The occupation of 11a′ in methanethiol from density matrices under an energy cap

Methanethiol, CH₄S, has the SMILES CS, whose order numbers its heavy atoms. The conformer taken has these (x, y, z) in Å and their images under x → −x: C1 (0, −0.23, −0.42), S2 (0, −0.10, 1.36), H on C1 (0.89, 0.21, −0.87), H on C1 (0, −1.30, −0.64), H on S2 (0, 1.23, 1.44). Ĥ is the Coulomb Hamiltonian of 8 electrons (18 more are frozen) in 7 orbitals: 2a″² 9a′² 10a′² 3a″² of Hartree–Fock (RHF) in cc-pVDZ, and the span of their 3 most occupied MP2 natural virtuals. Its rounded integrals define a finite-basis problem, not the continuum one. Energies are in mEh, with totals counted from E(RHF) = −437.725 Eh. The Fock levels are 2a″ −589 (51% on C1), 9a′ −528 (37% on C1), 10a′ −457 (69% on S2), 3a″ −353 (93% on S2), 11a′ 339 (53% on S2), 12a′ 539 and 4a″ 650. Percentages are uncertified weights of orbitals on atoms and, below, of vectors in excitations i → a of the RHF determinant (only the largest are listed).

ψ is the lowest of 254 ¹A′ states (in Cs), and A is the occupation of 11a′, the number of electrons in that orbital. Operators are projected on these states. Enclose ⟨A⟩ in ψ by semidefinite programs over the 353 elements of the one- and two-electron density matrices, given the electron number N, the spin S and an upper bound U on the energy. Bounds are rounded outwards. Widths are taken from the printed bounds; other table entries, intermediate steps and diagnostics use unrounded values.

The one-electron matrix of A has the rounded eigenvalues 0 (×6), 1. Filling the unrounded ones from either end with 4 pairs gives A₋ = 0 ≤ A ≤ A₊ = 2. Every state has ⟨O†O⟩ ≥ 0 for O ~ aa (D), a†a† (Q) and a†a (G), and ⟨O†O + OO†⟩ ≥ 0 for aaa (T1) and a†aa (T2). For O ~ a†a that keep its spin and spatial symmetry, the eigenstate ψ also obeys 9 Brillouin equations ⟨[Ĥ, O]⟩ = 0 (B) and, being the lowest, stability, ⟨[O†, [Ĥ, O]]⟩ ≥ 0 (St). So ⟨A⟩ lies between the extremes of A over all density matrices that pass these tests and have ⟨Ĥ⟩ ≤ U; no gap is needed. With U = −33.88, from full CI, verified dual solutions give these intervals, whose widths are in units of 0.0207, the distance from RHF's 0 to the uncertified true 0.0207:
conditions | largest block | seconds | energy ≥ | ⟨A⟩ | width
D and occupations ≤ 2 | 16 | 0.11 | −1756 | [A₋, A₊] | 97
DQ | 16 | 0.17 | −123 | [A₋, 0.38] | 18
DQG | 25 | 0.34 | −39.6 | [0.004, 0.064] | 2.9
DQG + B | 25 | 0.35 | −39.6 | [0.004, 0.064] | 2.9
DQG + T1 + T2 | 172 | 8.3 | −33.947 | [0.0179, 0.0238] | 0.29
DQG + T1 + T2 + B | 172 | 9.0 | −33.947 | [0.0179, 0.0238] | 0.29

B removes under 3% of the DQG width. It cannot raise the energy bound, since the relaxed set is closed under orbital rotations. T1 and T2 take the distance from that bound to U from 5.72 to 0.067, for which a square-root law predicts a width of 0.06×√(0.067/5.72) ≈ 0.0065; it is 0.0059. Keeping occupations between 0 and 2, DQG + B gives [0.003, 0.086] without D, [0.003, 0.085] without Q and [A₋, 0.38] without G.

On states of this N and S, with the squares O†O sorted by O's spin, the DQG certificates read, with rounded multipliers, A − 0.004 ⪰ 0.000971(U − Ĥ) + squares, whose mean in ψ includes 44% from singlet G, 21% from triplet G and 16% from singlet Q; and 0.064 − A ⪰ 0.00438(U − Ĥ) + squares, whose mean in ψ includes 39% from singlet G, 21% from singlet Q and 14% from triplet G. DQG's extreme one-electron density matrices (uncertified) differ most in:
element | of A | at the minimum | in ψ | at the maximum
11a′ | 1 | 0.005 | 0.021 | 0.064
10a′ | 0 | 1.990 | 1.981 | 1.954
9a′–11a′ | 0 | 0.005 | 0.017 | 0.039
9a′ | 0 | 1.995 | 1.990 | 1.974
The minimum has |⟨[Ĥ, O]⟩| = 9.5 for the rotation of 9a′ into 11a′, and a violated doublet T2 condition, led by a†(10a′) a(3a″) a(12a′). The maximum has |⟨[Ĥ, O]⟩| = 18 for the rotation of 9a′ into 11a′, and a violated doublet T2 condition, led by a†(10a′) a(3a″) a(12a′).

Looser caps give these intervals, beside the extremes over genuine states under the same cap:
cap U | all ¹A′ states (uncertified) | DQG | DQG + B | DQG + B + St
none | – | [A₋, A₊] | [A₋, A₊] | [A₋, A₊]
0 (RHF) | [0.00, 0.15] | [A₋, 0.18] | [A₋, 0.18] | [A₋, 0.18]
−33.4 (CISD) | [0.014, 0.029] | [0.004, 0.067] | [0.004, 0.066] | [0.004, 0.066]
−33.88 (full CI) | [0.0198, 0.0215] | [0.004, 0.064] | [0.004, 0.064] | [0.004, 0.064]